Ground-state bootstrap of a Kerr oscillator with three-photon driving

A bosonic mode a has, with no cut-off on the number of quanta,
  H = a†²a² − a†a − 0.25(a†³ + a³) − 0.25(a†³a + a†a³).
Bound its lowest eigenvalue E₀ on both sides.

Bounds, including derived ones, are rounded outwards (lower ones down, upper ones up). Widths and growth factors come from the printed numbers.

Means are taken in a ground state, averaged over complex conjugation, so they are real. The equation of motion is
  [a, H] = −0.75a†²a + 2a†a² − 0.25a³ − 0.75a†² − a
For y(m, n) = ⟨a†ᵐaⁿ⟩, stationarity is the recursion
  −0.25(m − 3n) y(m + 2, n) + 2(m − n) y(m + 1, n + 1) − 0.25(3m − n) y(m, n + 2) + 0.75n y(m + 2, n − 1) − 0.75m y(m − 1, n + 2) + 0.75n(n − 1) y(m + 1, n − 1) + (m − n)(m + n − 2) y(m, n) − 0.75m(m − 1) y(m − 1, n + 1) + 0.75n(n − 1) y(m + 1, n − 2) − 0.75m(m − 1) y(m − 2, n + 1) + 0.25n(n − 2)(n − 1) y(m, n − 2) − 0.25m(m − 2)(m − 1) y(m − 2, n) + 0.25n(n − 2)(n − 1) y(m, n − 3) − 0.25m(m − 2)(m − 1) y(m − 3, n) = 0
Some of its first cases, as ⟨[O, H]⟩ = 0, are
  O = a: −0.25⟨a³⟩ + 1.25⟨a†a²⟩ − 0.75⟨a²⟩ − ⟨a⟩ = 0
  O = a²: −0.5⟨a⁴⟩ + 4⟨a†a³⟩ − 1.5⟨a†²a²⟩ − 1.5⟨a†a²⟩ − 1.5⟨a†a⟩ − 1.5⟨a⟩ = 0
  O = a†a²: 0.25⟨a†a⁴⟩ + 0.75⟨a†²a³⟩ + 0.75⟨a⁴⟩ − 1.5⟨a†a³⟩ − 0.5⟨a†a²⟩ − 1.5⟨a²⟩ = 0
  O = a³: −0.75⟨a⁵⟩ + 6⟨a†a⁴⟩ − 2.25⟨a†²a³⟩ − 2.25⟨a†²a²⟩ + 3⟨a³⟩ − 4.5⟨a†a²⟩ − 4.5⟨a†a⟩ − 1.5⟨a⟩ − 1.5 = 0
No operator lowers the ground energy, so ⟨O†[H, O]⟩ ≥ 0:
  O = a: ⟨a†a³⟩ − 2⟨a†²a²⟩ + 0.75⟨a³⟩ + ⟨a†a⟩ ≥ 0
  O = a†: −⟨a†a³⟩ + 2⟨a†²a²⟩ − 0.75⟨a³⟩ − 1.5⟨a²⟩ + 3⟨a†a⟩ − 1 ≥ 0
  O = a†a: ⟨a†a³⟩ + 2.25⟨a³⟩ ≥ 0
  O = a²: 2⟨a†²a⁴⟩ − 4⟨a†³a³⟩ + 1.5⟨a†a⁴⟩ + 1.5⟨a†a³⟩ + 1.5⟨a³⟩ ≥ 0
  O = a†²: −2⟨a†²a⁴⟩ + 4⟨a†³a³⟩ − 1.5⟨a†a⁴⟩ − 11.5⟨a†a³⟩ + 24⟨a†²a²⟩ − 4.5⟨a³⟩ − 12⟨a²⟩ + 24⟨a†a⟩ ≥ 0

For a short certificate, H equals −2.6 + v†Gv, where the positive pivots of G's Gaussian elimination show that it is a sum of squares:
  v = (a², a†a, a, a†, 1), G = [0.559, −0.25, −0.153, −0.25, 0.008; −0.25, 0.441, 0.211, −0.058, −0.878; −0.153, 0.211, 0.111, −0.008, −0.388; −0.25, −0.058, −0.008, 0.204, 0.446; 0.008, −0.878, −0.388, 0.446, 2.396], pivots ≈ 0.56, 0.33, 0.0074, 0.0035, 0.061
So E₀ ≥ −2.6.

By themselves, squares O†O with O above degree 2 add nothing, since their leading terms can't cancel. They count in the rows that impose both ⟨O†O⟩ ≥ 0 and ⟨O†[H, O]⟩ ≥ 0. The table has the least and greatest ⟨H⟩ that the constraints allow, for all O up to a degree, from exactly checked semidefinite duals. The width between them is relative to 0.303, the best upper bound's gain over the best coherent state, whose energy is about −1.417.

constraints | free moments | lower | upper | width | seconds
squares only | 8 | −1.987 | none | — | 0.01
both, degree 2 | 9 | −1.987 | −0.205 | 5.9 | 0.03
both, degree 3 | 12 | −1.744 | −0.482 | 4.2 | 0.05
both, degree 4 | 15 | −1.719715070 | −1.704 | 0.052 | 0.09
both, degree 5 | 18 | −1.719715021 | −1.719715019 | 6.6×10⁻⁹ | 0.2

A trial state with 70 oscillator states gives E₀ ≤ −1.719715020. With constraints left out at degree 4, each bound's distance from the opposite end of the best interval, [−1.719715021, −1.719715020], grows by the factor in brackets:

restriction | lower | upper
O above degree 2 only annihilates | −1.926 (×4.1×10⁶) | −0.208 (×96)
O above degree 2 has at most one creation operator | −1.749 (×5.9×10⁵) | −0.695 (×65)
⟨O†[H, O]⟩ ≥ 0 only to degree 3, stationarity kept | −1.71971531 (×5.8) | −1.627 (×5.9)
⟨O†O⟩ only to degree 3 | −1.742 (×4.5×10⁵) | −0.815 (×58)

With ⟨H⟩ at most the trial state's energy, the constraints bound other means, beside uncertified values.

mean of | certified at degree 4 | an optimum with squares only
a†a | [1.91213, 1.91214] | 2.06
a†²a² | [3.67434, 3.67435] | 3.30
a† + a | [2.40184, 2.40185] | 1.44
a†² + a² | [3.39039, 3.39040] | 2.37

The best coherent state, rounded to a = 1.4, gives E₀ ≤ −1.411. The ratio ⟨a†²a²⟩/⟨a†a⟩² is in [1.0049, 1.0050], so the quanta are bunched.